Weighted clusters for the spin-1 bilinear-biquadratic model on the J₁–J₂ triangular lattice, J = (1, 0.5), b = −2

Spins 1 sit on the infinite J₁–J₂ triangular lattice. Its 2D cell has one site (A), and A(1,0) is A shifted by (1,0) cells. Each cell's six bonds form two symmetry classes:
class 1, J₁ = 1: A–A(1,0), A–A(0,1), A–A(1,−1) (first neighbours, making a connected net)
class 2, J₂ = 0.5: A–A(1,1), A–A(2,−1), A–A(1,−2) (second neighbours, making separate nets)
H = Σ J [Sᵢ·Sⱼ + b (Sᵢ·Sⱼ)²] counts each bond once, with b = −2 and ħ = 1. Bound the ground-state energy per site, e.

Bounds are rounded outwards (lower ones down, upper ones up), and a tiny safety margin can shift even round values. Gaps and percentages come from the printed numbers.

Let c₁, c₂ be the means of ⟨S·S⟩ over each class and q₁, q₂ those of ⟨(S·S)²⟩ over each class. Then e = 3c₁ + 1.5 c₂ − 6q₁ − 3q₂. One bond has S·S = −2, −1, 1 at total spin 0, 1, 2, with levels −10, −3, −1 in class 1; −5, −1.5, −0.5 in class 2. Term by term, e ≥ −3 × 10 − 3 × 5 = −45.0000.

Any state bounds e from above. These repeat a unit along the given cell vectors, perhaps with commuting or disjoint gates on top, so that interval arithmetic can evaluate them on the infinite lattice.
optimized unit | repeated by | e ≤
one unentangled spin | (1,0) (0,1) | −18 + 10⁻⁶
one 10-site cluster | (4,−2) (1,2) | −19.1184
one 10-site cluster joined by three 3-site gates | (4,−2) (1,2) | −19.4805

For Anderson's cluster bound, spread one cell's total couplings, 3 for c₁, 1.5 for c₂, −6 for q₁ and −3 for q₂, over the matching terms in a cluster, to make an operator W. Averaged over its symmetry copies, ⟨W⟩ = e in the ground state, so e ≥ λ for its lowest eigenvalue λ. The weights can be tuned, and other terms added with weights that cancel over equivalent places, since neither changes that average. These are six of 42 clusters tried with tuned weights, each the best trade-off of bound and simplicity in its size range, except III, picked as a weaker contrast:
I, A with two of its twelve neighbours: A, A(0,−1), A(−1,1)
II, A with four of its twelve neighbours: A, A(−1,0), A(0,−1), A(−1,1), A(1,0)
III, a class-2 triangle with three of its 22 neighbours: A, A(1,1), A(−1,2), A(1,0), A(−1,1), A(0,2)
IV, A with six of its twelve neighbours: A, A(1,0), A(−1,0), A(0,1), A(0,−1), A(1,−1), A(−1,1)
V, a tetrahedron with four of its 20 neighbours: A, A(1,0), A(0,1), A(1,1), A(2,0), A(1,−1), A(−1,1), A(0,2)
VI, a tetrahedron with six of its 20 neighbours: A, A(1,0), A(0,1), A(1,1), A(2,−1), A(−1,2), A(2,0), A(1,−1), A(−1,1), A(0,2)

The table has certified lower bounds on e, with the number of free weights in brackets. The gap is from a row's best bound to the best trial state's energy, relative to 7.4805, that state's depth below the infinite-temperature energy −12.
cluster | sites | bonds by class | equal weights | tuned weights | added pair terms | added four-site terms | gap | seconds
I | 3 | 2+1 | −27.0001 | none free | none free | not run | 101% | <0.1
II | 5 | 6+3 | −24.0215 | −23.6574 (8) | none free | −23.6574 (9) | 56% | 0.1
III | 6 | 6+6 | −25.2693 | none free | none free | none free | 77% | 0.1
IV | 7 | 12+6 | −22.4938 | −22.4377 (2) | none free | none free | 40% | 0.2
V | 8 | 13+7 | −23.0576 | −21.8937 (10) | −21.8864 (12) | −21.8841 (32) | 32% | 3
VI | 10 | 19+11 | −22.0910 | −21.4147 (16) | −21.2717 (22) | not run | 24% | 30
On VI, tuned weights close 26% of the gap from −22.0910 and added pair terms 5.5%. The 5 sites of II beat the 6 of III by 1.6119.

Number the sites of V from 1 to 8. Each row's terms share its weight evenly.
for | terms | equal weight | mean in a ground state of that W | tuned weight
c₁ | 1–2, 1–3, 2–4, 3–4 | 12/13 | −0.223 | 0.03
c₁ | 1–6, 1–7, 4–5, 4–8 | 12/13 | −0.758 | 2.19
c₁ | 2–3 | 3/13 | −0.297 | 3.09
c₁ | 2–5, 2–6, 3–7, 3–8 | 12/13 | −0.327 | −2.31
c₂ | 1–4 | 3/14 | −0.623 | −0.44
c₂ | 2–7, 2–8, 3–5, 3–6 | 6/7 | −0.302 | 1.42
c₂ | 5–6, 7–8 | 3/7 | −0.872 | 0.52
q₁ | 1–2, 1–3, 2–4, 3–4 | −24/13 | 2.140 | −3.44
q₁ | 1–6, 1–7, 4–5, 4–8 | −24/13 | 2.558 | 2.35
q₁ | 2–3 | −6/13 | 2.296 | 1.3
q₁ | 2–5, 2–6, 3–7, 3–8 | −24/13 | 2.246 | −6.21
q₂ | 1–4 | −3/7 | 2.353 | −0.36
q₂ | 2–7, 2–8, 3–5, 3–6 | −12/7 | 2.212 | −2.9
q₂ | 5–6, 7–8 | −6/7 | 2.725 | 0.26
Equal weights let q₁ be 2.140 on 1–2 but 2.558 on the equivalent 1–6. Tuning gives these two terms the weights −0.86 and 0.59, and both means become 2.248 in a mixture of the tuned W's lowest states. For total Sᶻ = 0, 1, 2, 3, 4, W's lowest levels are −21.9026, −21.9026, −21.9026, −21.3620, −21.0263, and no other sector goes below the least of them. With these rounded weights, interval Cholesky factorization proves W ≥ −21.9026, so e ≥ −21.9026. The table's −21.8937 comes from a separate certificate, with the weights tuned to seven decimals.

That optimum still tells apart operators that the lattice makes equivalent. Added terms equalize the set below, the best of up to four tried, using one of the two further free weights.
added terms | mean beforehand | weight
(S·S)² on 1–5, 1–8, 4–6, 4–7 | 2.294 | 0.216
(S·S)² on 5–8, 6–7 | 2.231 | −0.216
The 14 earlier weights are now −0.827, 1.118, 3.489, −0.78, 0.326, 2.221, −1.047, −4.152, 1.417, 1.62, −4.885, 0.51, −2.163, −1.347. With this rounding, W ≥ −21.8883, so e ≥ −21.8883, a gain of 0.0143. The table's −21.8864 comes from a separate certificate, with all twelve free weights tuned to seven decimals.

The best lower bound is the table's entry for VI with added pair terms, whose certificate isn't printed. So −21.2717 ≤ e ≤ −19.4805, which is 1.4805 to 3.2717 below the unentangled state's −18.
uncertified mean | optimum of cluster VI | best trial state | difference × coefficient in e
c₁ | −0.2312 | −0.2409 | −0.0291
c₂ | −0.3507 | −0.0269 | 0.4857
q₁ | 2.1850 | 2.1642 | 0.1248
q₂ | 2.3140 | 1.9108 | 1.2096
The last column adds up to 1.7910, which differs from cluster VI's gap of 1.7912 owing to rounding.

Retuning cluster V, without added terms, at other values of b gives these bounds, beside its uncertified means:
b | e ≥ | c₁ | c₂ | q₁ | q₂
−3.5 | −37.3320 | −0.26 | −0.35 | 2.25 | 2.35
−3 | −32.1860 | −0.26 | −0.36 | 2.25 | 2.36
−2.5 | −27.0395 | −0.26 | −0.36 | 2.25 | 2.36
−1.5 | −16.7486 | −0.25 | −0.38 | 2.24 | 2.37
−1 | −11.6070 | −0.25 | −0.40 | 2.22 | 2.39
0 | −2.2512 | −0.47 | −0.57 | 1.68 | 1.77
Used as a trial state at another b, the original ground state has energy e + (3q₁ + 1.5 q₂)(b + 2), which can't be below that row's bound. Since e ≤ −19.4805, b = 0 gives 3q₁ + 1.5 q₂ ≥ (−2.2512 + 19.4805)/2 ≥ 8.614 and b = −3.5 gives 3q₁ + 1.5 q₂ ≤ (−37.3320 + 19.4805)/(−1.5) ≤ 11.901.